A particle in a polyomino of 16 squares with three partitions

A B C · · · ·
D E F G H I ·
J K L M N O P

A to P are unit squares. Walls of zero thickness stand between D and E, between G and M and between M and N. Bound the lowest eigenvalue λ of the continuum −∇² in the lettered region, with ψ = 0 on its walls. How is the kinetic energy shared between the directions?

Bounds, including the ranges in percent, are rounded outwards (lower ones down, upper ones up). Gaps and those ranges come from the printed bounds.

Enlarging the region lowers λ, so the enclosing 7×3 box gives λ ≥ π²(1/49 + 1/9) ≥ 1.298. Rounding it into a disc of the same area 16 also lowers it (Faber–Krahn), so λ ≥ 2.4048²π/16 ≥ 1.135. Along a wall-to-wall chord of length ℓ, the kinetic energy is at least π²/ℓ² per unit probability. Summed over the axis-parallel chords through a point, 1/ℓ² is 1/25 + 1/9 = 34/225 in E and F; 1/16 + 1/9 = 25/144 in J, K and L; 1/9 + 1/9 = 2/9 in A, B and C; 1/25 + 1/4 = 29/100 in H and I; 1/9 + 1/4 = 13/36 in N and O; 1/25 + 1 = 26/25 in G; and no less in D, M and P. So λ ≥ 34π²/225 ≥ 1.491.

The inscribed 2×3 rectangle BCEFKL gives λ ≤ 13π²/36 ≤ 3.565. A better trial state mixes the normalized ground states of four rectangles, each extended by zero: u₁ on BCEFKL (2×3, level 3.565), u₂ on EFGHI (5×1, level 10.27), u₃ on JKLM (4×1, level 10.49) and u₄ on ABC (3×1, level 10.97). Where they overlap, (∫uᵢuⱼ, ∫∇uᵢ·∇uⱼ) is (0.326, 0.487) for u₁u₂; (0.303, 0.521) for u₁u₃; (0.290, 0.637) for u₁u₄. These are rounded to the safe side, and ψ = 20u₁ + 2u₂ + u₃ + u₄ has ∫ψ² ≥ 455.8 and ∫|∇ψ|² ≤ 1573.82, so λ ≤ 3.453.

Hersch's method gives each shared edge its own number p, and adds p∫ψ² over that edge to the energy on one side and −p∫ψ² on the other, which changes nothing in total. Each square then separates into intervals with these Robin coefficients at their ends (∞ at walls), and λ is at least the lowest square's level. The table gives each interval's two coefficients and its ground state, with rounded constants and coordinates measured within the square, and adds up the exact levels, each rounded down.

square | x ends: ground state | y ends: ground state | level ≥
A | (∞, −1.7): sinh(1.55x) | (2.3, ∞): sin(2.35(1−y)) | −2.418 + 5.504 = 3.086
B | (1.7, −0.1): sin(0.955x + 0.51) | (−0.3, ∞): sin(1.35(1−y)) | 0.911 + 1.829 = 2.740
C | (0.1, ∞): sin(1.63(1−x)) | (−0.9, ∞): sin(0.542(1−y)) | 2.663 + 0.294 = 2.957
D | (∞, ∞): sin(πx) | (−2.3, −2.3): cosh(2.65y − 1.3) | 9.869 − 7.022 = 2.847
E | (∞, −0.1): sin(1.50x) | (0.2, 0.3): cos(0.691y − 0.28) | 2.263 + 0.477 = 2.740
F | (0.1, 2.6): sin(1.22(1−x) + 0.44) | (0.6, 0.9): cos(1.15y − 0.48) | 1.477 + 1.315 = 2.792
G | (−2.6, 1.2): cosh(2.61(1−x) + 0.50) | (∞, ∞): sin(πy) | −6.815 + 9.869 = 3.054
H | (−1.2, 0.5): cosh(1.28(1−x) + 0.41) | (1.3, ∞): sin(2.12(1−y)) | −1.648 + 4.497 = 2.849
I | (−0.5, ∞): sin(1.17(1−x)) | (−0.4, ∞): sin(1.26(1−y)) | 1.358 + 1.598 = 2.956
J | (∞, −1.7): sinh(1.55x) | (∞, 2.3): sin(2.35y) | −2.418 + 5.504 = 3.086
K | (1.7, −0.2): sin(0.871x + 0.47) | (∞, −0.2): sin(1.43y) | 0.759 + 2.050 = 2.809
L | (0.2, 2.6): sin(1.27(1−x) + 0.45) | (∞, −0.6): sin(1.05y) | 1.617 + 1.108 = 2.725
M | (−2.6, ∞): sinh(2.57(1−x)) | (∞, ∞): sin(πy) | −6.604 + 9.869 = 3.265
N | (∞, 0.9): sin(1.99x) | (∞, −1.3): sinh(0.978y) | 3.978 − 0.956 = 3.022
O | (−0.9, 2.6): sinh(0.642(1−x) + 0.25) | (∞, 0.4): sin(1.79y) | −0.413 + 3.206 = 2.793
P | (−2.6, ∞): sinh(2.57(1−x)) | (∞, ∞): sin(πy) | −6.604 + 9.869 = 3.265

Hence λ ≥ 2.725, set by L. Subdividing tightens this. Each row below uses the optimal p on its grid for the lower bound, and Rayleigh–Ritz with piecewise biquadratic functions for the upper one. Graded parts grow as 1:3:5:… from both ends.

parts per side | numbers p | functions | lower | upper | gap/upper | time
1 | 19 | 38 | 2.795 | 3.141 | 11% | 8 ms
2 equal | 102 | 204 | 2.854 | 3.081 | 7.4% | 20 ms
4 equal | 460 | 920 | 2.930 | 3.054 | 4.1% | 40 ms
8 equal | 1944 | 3888 | 2.977 | 3.042 | 2.1% | 0.2 s
8 graded | 1944 | 3888 | 3.005 | 3.033 | 0.92% | 0.2 s
16 graded | 7984 | 15968 | 3.0212 | 3.0298 | 0.28% | 0.9 s

The certificate's 2.725 closes 80% of the gap between the chords' 1.491 and the upper bound 3.0298.

Let T be the ground state's kinetic energy along the x axis. Multiplying that term by t is the same as dividing lengths along the axis by √t, and the new level is at most 3.0298 + (t − 1)T.

t | lower | upper | hence
0.25 | 1.6415 | 1.6445 | T ≤ 1.86
0.64 | 2.3910 | 2.3994 | T ≤ 1.78
0.81 | 2.693 | 2.705 | T ≤ 1.78
1.21 | 3.358 | 3.376 | T ≥ 1.56
1.44 | 3.715 | 3.737 | T ≥ 1.55
4 | 6.809 | 6.866 | T ≥ 1.25

With 3.0212 ≤ λ ≤ 3.0298, T is 51% to 59% of λ along x (the best trial state has 55.4%).